Exactly solvable pieces for the spin-1 Heisenberg model on the Lieb lattice

Spins 1 sit on the infinite Lieb lattice (a square lattice with an extra site on every bond). Its 2D cell has three sites (A, B1, B2), and B1(0,1) is B1 shifted by (0,1) cells. Each cell's four bonds are equivalent, with J = 1: A–B1, A–B1(0,1), A–B2, A–B2(1,0).
H = Σ J Sᵢ·Sⱼ counts each bond once, with ħ = 1. Bound the ground-state energy per site, e.

Decimal bounds are rounded outwards (lower ones down, upper ones up). Gaps and percentages come from the printed numbers.

Let c be the mean of ⟨S·S⟩ over the bonds. There are 4/3 bonds per site, so e = (4/3)c. An operator inequality on a small piece, averaged over its symmetry copies, constrains c in any state. Minimizing e under such constraints gives a lower bound. A piece's sites are numbered as listed, and a sum of spins shares its letter with its quantum number.

Single bonds allow −2 ≤ c ≤ 1, so e ≥ −8/3, with the optimum c = −2.

Stars.
(a) On the four-arm star {A, B1, B2, B1(0,1), B2(1,0)}, K = S₂+S₃+S₄+S₅ and T = S₁+K give S₁·K = (1/2)T(T+1) − (1/2)K(K+1) − 1, with minimum −5 at (K, T) = (4, 3) (next −4 at (3, 2), then −3 at (2, 1)). Its four bonds give 4c ≥ −5, which the last optimum's −8 violates.
By (a), e = (1/3)(4c) ≥ −5/3, now at c = −5/4.

Trial states give upper bounds.
Put B1 and B2 down and A up in every cell. Then 4 of 4 bonds are antiparallel, so c = −1 and e ≤ −4/3 < −1.3333.
On each antiparallel bond, with i up and j down, now apply exp(−2iθ SˣᵢSʸⱼ), and write s = sin θ, u = cos θ. These gates commute, and a partner of spin S shortens a site's mean spin by u^(2S). Summing 2S over a site's partners gives m = 8 (A) and 4 (B1, B2). With g = uᵐ⁻¹, a gated bond's ⟨S·S⟩ is multiplied by gᵢgⱼ + s(gᵢ + gⱼ):
  c = −u¹⁰ − su³ − su⁷
At s = 0.18, c ≈ −1.17989 and e ≤ −1.5731.

Each row keeps the pieces above it, except in the last column. Gaps run from the exact fractions above to the −1.5731 of the gated state, relative to its magnitude.
pieces added | inequalities kept for these pieces (the strongest for each left side) | e ≥ | gap | e ≥ from these and single bonds
single bonds | 2 | −2.6667 | 70% | −2.6667
stars | 1 | −1.6667 | 5.9% | −1.6667

So −1.6667 ≤ e ≤ −1.5731.